Boundary terms in a cluster bound for the Kondo–Hubbard model on the chain of linked triangles at n = 1

Spin-½ electrons move on an infinite one-dimensional lattice with sites A, B and C in each cell. Each site i also has a localized spin ½, labelled i′. Each cell's bonds, with the far end's cell offset in brackets, are of three types:
  α (in triangles): A–B, B–C
  β (in triangles): A–C
  γ (links): C–A(1)
Coordination numbers are 3 for A and C, and 2 for B.

  H = −Σ_bonds t T_ij + Σ_sites [U d_i + J_K S_i·S_i′],

with T_ij = Σ_σ (c†_iσ c_jσ + h.c.), n_i = n_i↑ + n_i↓, d_i = n_i↑ n_i↓ and S_i the spin at i. Here t = 1, U = 10 and J_K = −4. There is n = 1 electron per site, and e is the ground-state energy per site.

Take the clusters I = A0 B0 C0 and II = B0 C0 A1, with sites numbered 1 to 3 in that order. Sites are named by position, so B1 is site B of cell 1. Which equalities between the means of equivalent operators raise their lower bound on e most, starting from equal weights?

Bounds are rounded outwards (lower ones down, upper ones up). Gaps and percentages come from the printed numbers.

Averaging a ground state over the lattice's symmetries keeps its energy and gives equivalent terms equal means. The equivalent sites are A ~ C. So if a cluster operator h has the same total coefficient, for each type of term, as one cell of H − μ Σ n_i, then 3e − 3μ = ⟨h⟩, which is at least the lowest level λ of h over all sectors of particle number and Sᶻ. Each bound has its own best μ, and a cluster's means refer to a mixture of the lowest states of h with the right density. Cluster I has the bonds α 12 23, β 13. Cluster II has the bonds α 12, γ 23. Equal weights on all their symmetric copies give
  h on I = −0.5(T_12 + T_23) − T_13 − (4/3)(S_1·S_1′ + S_2·S_2′ + S_3·S_3′) + (10/3)(d_1 + d_2 + d_3) − μ[(1/3)(n_1 + n_2 + n_3)],
  h on II = −(T_12 + T_23) − (8/3)(S_1·S_1′ + S_2·S_2′ + S_3·S_3′) + (20/3)(d_1 + d_2 + d_3) − μ[(2/3)(n_1 + n_2 + n_3)],
and, adding the two λ, e ≥ −1.4718 at μ ≈ 1.65. The largest sector has 56 states. Some of the means that should agree are (uncertified)
  S_1·S_1′ in I 0.201, S_2·S_2′ in II 0.231, S_3·S_3′ in II 0.239;
  d_1 in I 0.067, d_2 in II 0.034, d_3 in II 0.018;
  T_12 in I 0.240, T_12 in II 0.593;
  n_2 in I 1.021, n_1 in II 1.000.

Upper bounds come from trial states. Uncorrelated sites, filled at random so as to minimize just the on-site terms, have energy −1. A Fermi sea among frozen local spins (hardly any net spin) gives e ≤ −1.1786. Matrix-product states of bond dimension 16, 40 and 100 give e ≤ −1.2070, −1.2111 and −1.2113. A gap is the distance from a lower bound to −1.2113, relative to the energy −1 + 1.2113 = 0.2113 gained over the uncorrelated sites.

If operators F and G are equivalent in the lattice, a multiple of F − G may be added to h, and the best one forces ⟨F⟩ = ⟨G⟩. Below, operators are averaged over the permutations generated by (1 3) in I. We write X_ij = Σ_σ (c†_iσ c_jσ + h.c.) n_i,−σ, Y_ij = Σ_σ (c†_iσ c_jσ + h.c.)(n_i,−σ − n_j,−σ)² and S_ij = ½ c†_i σ c_j + h.c. (σ being the Pauli matrices). For the five types of operator whose means disagree most, among simple ones on up to three orbitals, imposing just the most violated relation gives
  n_1 S_1′·S_2′ in I − n_2 S_1′·S_2′ in II, with mean 0.383: e ≥ −1.4515;
  S_1′·S_2′ in I − S_1′·S_2′ in II, with mean 0.381: e ≥ −1.4513;
  n_2 S_1′·S_2′ in I − n_1 S_1′·S_2′ in II, with mean 0.381: e ≥ −1.4517;
  Y_12 in II − Y_12 in I, with mean 0.380: e ≥ −1.4460;
  n_1 S_1′·S_2 in I − n_2 S_1·S_2′ in II, with mean 0.372: e ≥ −1.4501.
Each step below makes such trials and keeps the best, reoptimizing all coefficients. An arrow is a translation, and ~ another symmetry.
step | F | G | their sites | ⟨F⟩, ⟨G⟩ before | both after | lower bound | its rise as a share of the starting gap
1 | Y_12 in II | Y_12 in I | B0 C0 ~ A0 B0 | 0.580, 0.200 | 0.275 | −1.4460 | 10%
2 | n_1 S_1′·S_2 in I | n_2 S_1·S_2′ in II | A0 B0 ~ C0 B0 | 0.017, −0.247 | −0.186 | −1.4386 | 2.8%
3 | d_1 in I | d_3 in II | A0 → A1 | 0.066, 0.021 | 0.044 | −1.4182 | 7.8%
4 | X_32 in II | X_23 in II | A1 C0 ~ C0 A1 | 0.494, 0.339 | 0.443 | −1.4098 | 3.2%
5 | S_1′·S_12 in II | S_2′·S_12 in I | B0 C0 ~ B0 A0 | 0.003, −0.035 | −0.019 | −1.4044 | 2.1%
6 | X_12 in I | X_21 in II | A0 B0 ~ C0 B0 | 0.180, 0.138 | 0.178 | −1.3946 | 3.8%
7 | S_1·S_2 in I | S_1·S_2 in II | A0 B0 ~ B0 C0 | −0.163, −0.236 | −0.165 | −1.3915 | 1.2%
8 | S_2′·S_12 in II | S_1′·S_12 in I | C0 B0 ~ A0 B0 | 0.010, −0.007 | 0.002 | −1.3883 | 1.2%
9 | n_2 S_1·S_1′ in II | n_1 S_2·S_2′ in I | C0 B0 ~ A0 B0 | 0.245, 0.231 | 0.242 | −1.3867 | 0.6%

At step 3 the largest mismatch, 0.126 between S_1·S_2 in I and S_1·S_2 in II, would have gained 0.0062, against 0.0204 for the one kept. Steps 1, 2, 4, 5, 6, 7, 8 and 9 bring in operators that h did not contain. Rounded to three decimals, the final certificate, at μ = 3.907, adds to h
  0.699(Y_12 in II − Y_12 in I) − 0.122(n_1 S_1′·S_2 in I − n_2 S_1·S_2′ in II) + 2.721(d_1 in I − d_3 in II) + 0.168(X_32 in II − X_23 in II) + 3.776(S_1′·S_12 in II − S_2′·S_12 in I) + 0.976(X_12 in I − X_21 in II) + 0.271(S_1·S_2 in I − S_1·S_2 in II) + 1.338(S_2′·S_12 in II − S_1′·S_12 in I) + 0.72(n_2 S_1·S_1′ in II − n_1 S_2·S_2′ in I).
With 0, 1, 2, … electrons the lowest levels are about 0.00, −3.82, −5.674, −5.680, −3.62, 0.18, 4.91 on I; 0.00, −5.92, −9.23, −10.201, −8.73, −6.22, 1.65 on II. The proved minima give e ≥ [−5.6804 − 10.2006 + 3.907 × 3]/3 ≥ −1.3867.

Optimizing the weights of H's terms imposes 10 relations and gives −1.3813. Whole families (on any orbitals, primed or not), with P_ij = c†_i↑ c†_i↓ c_j↓ c_j↑ + h.c., add to that:
family | more relations | lower bound | share of that gap closed
+ X_ij | 3 | −1.3769 | 2.6%
+ S_k·S_ij | 3 | −1.3770 | 2.5%
+ n_i d_j | 3 | −1.3776 | 2.2%
+ n_i n_j | 1 | −1.3776 | 2.2%
+ Y_ij | 1 | −1.3789 | 1.4%
+ P_ij | 1 | −1.3795 | 1.1%
+ d_k S_i·S_j | 9 | −1.3801 | 0.7%
+ n_k S_i·S_j | 9 | −1.3803 | 0.6%
+ S_i·S_j | 5 | −1.3804 | 0.5%
+ d_i d_j | 1 | −1.3811 | 0.1%
+ the families on up to two orbitals together | 15 | −1.3755 | 3.4%
+ the families on up to three orbitals together | 36 | −1.3752 | 3.6%
The first eight families' largest mismatches at the optimized weights are X_21 in I 0.133 against X_12 in II 0.120; S_2′·S_12 in II 0.006 against S_1′·S_12 in I −0.004; n_2 d_1 in II 0.008 against n_1 d_2 in I 0.006; n_1 n_2 in II 0.998 against n_1 n_2 in I 0.994; Y_12 in I 0.179 against Y_12 in II 0.158; P_12 in I 0.008 against P_12 in II 0.005; d_1 S_1′·S_2 in I 0.001 against d_2 S_1·S_2′ in II −0.003; n_1 S_1′·S_2 in I 0.003 against n_2 S_1·S_2′ in II −0.092.
The last row took 1 s from a warm start, and the nine chosen relations reach 88% of its gain over their starting point.

The gap 0.1639 of the best bound splits among the terms of H by the difference of their uncertified means:
term | coefficient per site | mean in the bound | in the best trial state | part of the gap
S_i·S_i′ on A and C | −8/3 | 0.22680 | 0.24025 | −0.0359
d_i on A and C | 20/3 | 0.03672 | 0.01894 | −0.1185
S_i·S_i′ on B | −4/3 | 0.24648 | 0.24269 | 0.0051
d_i on B | 10/3 | 0.01073 | 0.01273 | 0.0067
T_ij on α bonds | −2/3 | 0.16807 | 0.34046 | −0.1149
T_ij on β bonds | −1/3 | 0.91411 | 0.16423 | 0.2500
T_ij on γ bonds | −1/3 | 0.91643 | 0.40221 | 0.1714

Result: −1.3752 ≤ e ≤ −1.2113, a gap of 78%. The lower bound comes from adding the families on up to three orbitals together, by a separate certificate that is not shown. The best mean-field energy found, −1.1786, is too high by 0.0327 to 0.1966.